Ground-state phase diagram of the hard-core lattice gas on the triangular lattice

The infinite triangular lattice consists of the integer points (x, y), with metric R² = x² + xy + y². Each site has an occupation n = 0 or 1, and H = Σ V nᵢnⱼ − Σ μ nᵢ, counting each pair once, with couplings labelled by symmetry class. No two particles may form a pair of class 1, 2, 3, 4 or 5.

class | R² | example | pairs per site
1 | 1 | (0,0) to (1,0) | 3
2 | 3 | (0,0) to (1,1) | 3
3 | 4 | (0,0) to (2,0) | 3
4 | 7 | (0,0) to (2,1) | 6
5 | 9 | (0,0) to (3,0) | 3
6 | 12 | (0,0) to (2,2) | 3
7 | 13 | (0,0) to (3,1) | 6
8 | 16 | (−3,0) to (1,0) | 3

Bound the ground-state energy per site, E₀, for all real V₆, V₇, V₈ and μ.

With spatial averages θ = ⟨n⟩ and P = ⟨nᵢnⱼ⟩, the energy per site is E = −μθ + 3V₆P₆ + 6V₇P₇ + 3V₈P₈. An inequality that holds in every state of a small cluster can be averaged over all the cluster's symmetry images. That makes it a linear constraint on these moments in any configuration, periodic or not. Below, a, b, c, … are the values on a cluster's sites, in order, and brackets give the classes of their pairs.

On the 5-site cluster a (0,0), b (1,0), c (2,0), d (3,0), e (0,4) [ab, ac, ad, bc, bd, cd excluded; ce in class 6; be, de in 7; ae in 8], L₁ = ⟨e(1−a)(1−b)(1−c)(1−d)⟩ = θ − P₆ − 2P₇ − P₈ ≥ 0.
On the 17-site cluster a (1,−1), b (2,−1), c (3,−1), d (0,0), e (1,0), f (2,0), g (3,0), k (−1,1), l (0,1), m (1,1), o (2,1), p (3,1), r (−1,2), s (0,2), t (1,2), u (2,2), v (0,3) [122 pairs excluded; ap, bv, ck, du, gr in 6; au, av, cr, cv, dp, gk, ku, pr in 7; kp in 8], the integer N = a+b+c+d+e+f+g+k+l+m+o+p+r+s+t+u+v has ⟨N⟩ = 17θ and ⟨N²⟩ = 17θ + 10P₆ + 16P₇ + 2P₈, so (N−1)(N−2) ≥ 0 gives L₂ = 1 − 17θ + 5P₆ + 8P₇ + P₈ ≥ 0.
On a (1,−1), b (2,−1), c (3,−1), d (0,0), e (1,0), f (2,0), g (3,0), k (−1,1), l (0,1), m (1,1), o (2,1), p (3,1), r (−1,2), s (0,2), t (1,2), u (2,2), v (−1,3), w (0,3), β (1,3) [147 pairs excluded; ap, av, bw, ck, cβ, du, gr, kβ, pv in 6; au, aw, bv, bβ, cr, cw, dp, dβ, gk, gv, ku, pr in 7; aβ, cv, kp in 8], N = a+b+c+d+e+f+g+k+l+m+o+p+r+s+t+u+v+w+β has ⟨N⟩ = 19θ and ⟨N²⟩ = 19θ + 18P₆ + 24P₇ + 6P₈, so (N−1)(N−2) ≥ 0 gives L₃ = 1 − 19θ + 9P₆ + 12P₇ + 3P₈ ≥ 0.
On a (0,−1), b (1,−1), c (2,−1), d (3,−1), e (−1,0), f (0,0), g (1,0), k (2,0), l (3,0), m (−1,1), o (0,1), p (1,1), r (2,1), s (3,1), t (−1,2), u (0,2), v (1,2), w (2,2), β (−1,3), γ (0,3), ζ (1,3), add these lines, whose means follow the arrows:
  −(a + e) − 2(b + c + d + f + g + k + l + m + o + p + r + t + u + v + w + β + γ) → −36θ
  2(bβ + cγ + dm + fw + lt) + ar + ev → 12P₆
  2(aβ + bw + bγ + cβ + de + dt + dγ + lm + lβ + mw) + al + av + er + eγ → 24P₇
  2dβ + aγ + el → 4P₈
  aw + ew − (as + eζ) → 0, in a further class 9, with R² = 19
Over 68 allowed states the least sum is −2, so L₄ = 1 − 18θ + 6P₆ + 12P₇ + 2P₈ ≥ 0.

These, with the obvious P₆ ≥ 0, P₇ ≥ 0 and P₈ ≥ 0, enclose a polytope with 7 vertices. As E is linear, its least value at a vertex bounds E₀ from below.

vertex | k with Lₖ = 0 | θ | P₆ | P₇ | P₈ | E
I | 1 | 0 | 0 | 0 | 0 | 0
II | 1, 2, 4 | 1/12 | 1/12 | 0 | 0 | (3V₆ − μ)/12
III | 1, 2, 3 | 1/13 | 0 | 1/26 | 0 | (3V₇ − μ)/13
IV | 2, 3, 4 | 1/14 | 1/42 | 1/84 | 0 | (V₆ + V₇ − μ)/14
V | 3, 4 | 1/16 | 1/48 | 0 | 0 | (V₆ − μ)/16
VI | 1, 2, 3, 4 | 1/16 | 0 | 0 | 1/16 | (3V₈ − μ)/16
VII | 3 | 1/19 | 0 | 0 | 0 | −μ/19

Periodic structures realize these:
I: the empty lattice.
II: particles only at (0,0), with periods (2,2), (−2,4) (12-site 2√3×2√3 cell).
III: particles only where 3x − y ≡ 0 mod 13 (13-site √13×√13 cell).
IV: particles only where 3x − y ≡ 0 mod 14 (14-site cell).
V: particles only where 2x − 3y ≡ 0 mod 16 (16-site cell).
VI: particles only at (0,0), with periods (4,0), (0,4) (16-site 4×4 cell).
VII: particles only where 2x − 3y ≡ 0 mod 19 (19-site √19×√19 cell).

As all 7 are realized, the bound is always exact. A realized vertex is a ground state wherever no adjacent vertex (in brackets) is lower, for example:
V: 9V₆ ≥ μ (II), V₆ + 8V₇ ≥ μ (IV), 3V₈ ≥ V₆ (VI), 3μ ≥ 19V₆ (VII).
VI: μ ≥ 3V₈ (I), 12V₆ ≥ 9V₈ + μ (II), 16V₇ ≥ 13V₈ + μ (III), 8V₆ + 8V₇ ≥ 21V₈ + μ (IV), V₆ ≥ 3V₈ (V), μ ≥ 19V₈ (VII).
VII: μ ≥ 0 (I), 19V₇ ≥ 2μ (III), 19V₆ ≥ 3μ (V), 19V₈ ≥ μ (VI).

The last table starts from the box in which each moment has its own range, and admits the Lₖ by cluster size. It counts the region's vertices and those that a structure realizes. The searches whose results were kept took 0.3 s, with candidate clusters and inequalities already listed.

inequalities | vertices | realized | relative volume
none | 16 | 1 | 2150000
up to 5 sites | 5 | 1 | 44700
up to 17 sites | 5 | 4 | 1.05
up to 19 sites | 6 | 5 | 1.01
up to 21 sites | 7 | 7 | 1.00